Checking a proposed bound for a compass model in a field on a triangle with a tail

Each site has a spin ½ with Pauli matrices X, Y, Z, and a string is a product of these. A bound on the lowest eigenvalue E₀ is claimed by adding the numbered lines. Is the proof sound, and is the claim true?
  (a) H = Z₁Z₂ − Y₁Y₃ − X₂X₃ + 2Z₃Z₄ − Y₁ − Y₂ − Y₃ − Y₄
    (1) −Y₁Y₃ − Y₁ − Y₃ ≥ −1, as the strings commute, and their product keeps the three terms from all being negative
    (2) Z₁Z₂ − Y₂ − X₂X₃ ≥ −√3, as these anticommute
    (3) 2Z₃Z₄ − Y₄ ≥ −√5, as these anticommute
    Claim: E₀ ≥ −1 − √3 − √5
  (b) H = −Y₁Y₂ − Z₁Z₃ − X₂X₃ − Y₃Y₄ − 2Y₁ − 2Y₂ − Y₃ − Y₄
    (1) −2Y₁ − Y₁Y₂ − Z₁Z₃ ≥ −√6, as these anticommute
    (2) −2Y₂ − X₂X₃ ≥ −√5, as these anticommute
    (3) −Y₃ ≥ −1
    (4) −Y₄ ≥ −1
    (5) −Y₃Y₄ ≥ −1
    Claim: E₀ ≥ −3 − √5 − √6
  (c) H = −4Z₁Z₂ − X₁X₃ − Y₂Y₃ − Z₃Z₄ − X₁ − X₂ − 2X₃ − X₄ − Z₁ − Z₂ − Z₃ − Z₄
    (1) −X₁X₃ − X₁ − 2X₃ ≥ −2, as one term is frustrated
    (2) −Z₁ ≥ −1
    (3) −X₂ − 4Z₁Z₂ − Y₂Y₃ ≥ −3√2, as these anticommute
    (4) −Z₂ ≥ −1
    (5) −Z₃ ≥ −1
    (6) −X₄ − Z₄ ≥ −√2, as these anticommute
    (7) −Z₃Z₄ ≥ −1
    Claim: E₀ ≥ −6 − 4√2

Proved bounds are rounded outwards (lower ones down, upper ones up). Percentages come from the rounded numbers as printed.

(a) Line by line:
(1) (−Y₁Y₃)(−Y₁) = Y₃, so when the first two terms are negative the third is negative too. The least value is −3, not −1.
(2) (Z₁Z₂ − Y₂ − X₂X₃)² = 3, so the minimum is −√3.
(3) (2Z₃Z₄ − Y₄)² = 5, so the minimum is −√5.
The left sides add up to H. With line (1) corrected, the argument proves only E₀ ≥ −3 − √3 − √5 ≥ −6.9682, against the claimed −1 − √3 − √5 ≈ −4.9681.

For an upper bound, start from the state with Y₁ = Y₂ = Y₃ = Y₄ = 1. With c = cos θ and s = sin θ, U = exp(iθG/2) has U†PU = cP + i·sPG if P anticommutes with G. Apply U in turn for
  G = Z₃X₄, c₁ = 4/5, s₁ = 3/5
  G = X₁Z₂, c₂ = 12/13, s₂ = 5/13
  G = Z₂X₃, c₃ = 24/25, s₃ = 7/25
Only products of the fixed strings have nonzero means in the starting state, so ⟨Z₁Z₂⟩ = −s₂ = −5/13, ⟨Y₁Y₃⟩ = c₁c₂c₃ = 1152/1625, ⟨X₂X₃⟩ = c₂s₃ = 84/325, ⟨Z₃Z₄⟩ = −s₁c₃ = −72/125, ⟨Y₁⟩ = c₂ = 12/13, ⟨Y₂⟩ = c₂c₃ = 288/325, ⟨Y₃⟩ = c₁c₃ = 96/125, ⟨Y₄⟩ = c₁ = 4/5. This gives ⟨H⟩ = −5/13 − 1152/1625 − 84/325 + 2·(−72/125) − 12/13 − 288/325 − 96/125 − 4/5 = −9557/1625 ≤ −5.8812. That is below the claimed bound, so the claim is false.

Hence −6.9682 ≤ E₀ ≤ −5.8812, a gap of 18% of the trial energy's depth below the spectrum's mean (at 0). Numerically (uncertified) E₀ ≈ −5.9100, so the lower bound has 97% of the slack.

(b) Line by line:
(1) Y₁ and Y₁Y₂ commute, and leave the cross term 2(−2Y₁)(−Y₁Y₂) = 4Y₂. The square is 6 + 4Y₂, so the minimum is −√10, not −√6.
(2) (−2Y₂ − X₂X₃)² = 5, so the minimum is −√5.
(3) (−Y₃)² = 1, so the minimum is −1.
(4) (−Y₄)² = 1, so the minimum is −1.
(5) (−Y₃Y₄)² = 1, so the minimum is −1.
The left sides add up to H. With line (1) corrected, the argument proves only E₀ ≥ −√10 − √5 − 1 − 1 − 1 = −3 − √5 − √10 ≥ −8.3984, against the claimed −3 − √5 − √6 ≈ −7.6856.

For an upper bound, take these blocks side by side (unnormalized, with Z = 1 on ↑):
  −5i|↑↑↑⟩ + 5|↑↑↓⟩ + 6|↑↓↑⟩ + 4i|↑↓↓⟩ + 4|↓↑↑⟩ + 6i|↓↑↓⟩ + 5i|↓↓↑⟩ − 5|↓↓↓⟩ on sites 1, 2 and 3, with ⟨Y₁⟩ = ⟨Y₂⟩ = 50/51, ⟨Y₃⟩ = ⟨Y₁Y₂⟩ = 49/51, ⟨Z₁Z₃⟩ = ⟨X₂X₃⟩ = 10/51
  |↑⟩ + i|↓⟩ on site 4, with ⟨Y₄⟩ = 1
A term's mean is the product of its parts' means in the blocks. This gives ⟨H⟩ = −49/51 − 10/51 − 10/51 − 49/51 − 2·(50/51) − 2·(50/51) − 49/51 − 1 = −418/51 ≤ −8.1960. That is below the claimed bound, so the claim is false.

Hence −8.3984 ≤ E₀ ≤ −8.1960, a gap of 2.5% of the trial energy's depth below the spectrum's mean (at 0). Numerically E₀ ≈ −8.1962, so the lower bound has over 99% of the slack.

(c) Line by line:
(1) (−X₁X₃)(−X₁) = X₃, so when the first two terms are negative the third is negative too. The least value is −4, not −2.
(2) (−Z₁)² = 1, so the minimum is −1.
(3) (−X₂ − 4Z₁Z₂ − Y₂Y₃)² = 18, so the minimum is −3√2.
(4) (−Z₂)² = 1, so the minimum is −1.
(5) (−Z₃)² = 1, so the minimum is −1.
(6) (−X₄ − Z₄)² = 2, so the minimum is −√2.
(7) (−Z₃Z₄)² = 1, so the minimum is −1.
The left sides add up to H. With line (1) corrected, the argument proves only E₀ ≥ −4 − 1 − 3√2 − 1 − 1 − √2 − 1 = −8 − 4√2 ≥ −13.6569, against the claimed −6 − 4√2 ≈ −11.6569.

For an upper bound, take these blocks side by side:
  7|↑↑↑⟩ + 3|↑↑↓⟩ + |↑↓↑⟩ + |↓↑↑⟩ + |↓↑↓⟩ + |↓↓↑⟩ on sites 1, 2 and 3, with ⟨X₁⟩ = 11/31, ⟨Z₁⟩ = ⟨Z₁Z₂⟩ = 28/31, ⟨X₂⟩ = 8/31, ⟨Z₂⟩ = 29/31, ⟨X₃⟩ = 22/31, ⟨Z₃⟩ = 21/31, ⟨X₁X₃⟩ = 10/31, ⟨Y₂Y₃⟩ = 4/31
  4|↑⟩ + |↓⟩ on site 4, with ⟨X₄⟩ = 8/17, ⟨Z₄⟩ = 15/17
This gives ⟨H⟩ = −4·(28/31) − 10/31 − 4/31 − (21/31)·(15/17) − 11/31 − 8/31 − 2·(22/31) − 8/17 − 28/31 − 29/31 − 21/31 − 15/17 = −5567/527 ≤ −10.5635. That does not contradict the claim.

On any set of mutually anticommuting strings P, Σ⟨P⟩² ≤ 1, because the operator Σ⟨P⟩P has the mean Σ⟨P⟩² and squares to that same number. These inequalities can be added with weights. The weighted sets
  3 × {X₁, Z₁}
  3 × {Z₁Z₂, X₁}
  6 × {Z₁Z₂, X₁X₃, Y₂Y₃}
  3 × {Z₁Z₂, Y₂Y₃, X₂}
  3 × {Y₂Y₃, X₂, Z₂}
  4 × {Y₂Y₃, X₃, Z₃}
  4 × {X₄, Z₄}
  4 × {Y₂Y₃, Z₃Z₄, X₃}
add up to 12⟨Z₁Z₂⟩² + 6⟨X₁X₃⟩² + 20⟨Y₂Y₃⟩² + 4⟨Z₃Z₄⟩² + 6⟨X₁⟩² + 6⟨X₂⟩² + 8⟨X₃⟩² + 4⟨X₄⟩² + 3⟨Z₁⟩² + 3⟨Z₂⟩² + 4⟨Z₃⟩² + 4⟨Z₄⟩² ≤ 30. By Cauchy–Schwarz, with each squared coupling divided by its coefficient in that sum,
  ⟨H⟩² ≤ 30·(16/12 + 1/6 + 1/20 + 1/4 + 1/6 + 1/6 + 4/8 + 1/4 + 1/3 + 1/3 + 1/4 + 1/4) = 243/2,
so E₀ ≥ −9√6/2 ≥ −11.0228. The claim is true, though its proof was not sound.

Hence −11.0228 ≤ E₀ ≤ −10.5635, a gap of 4.3% of the trial energy's depth below the spectrum's mean (at 0). Numerically E₀ ≈ −10.6305, so the lower bound has 85% of the slack.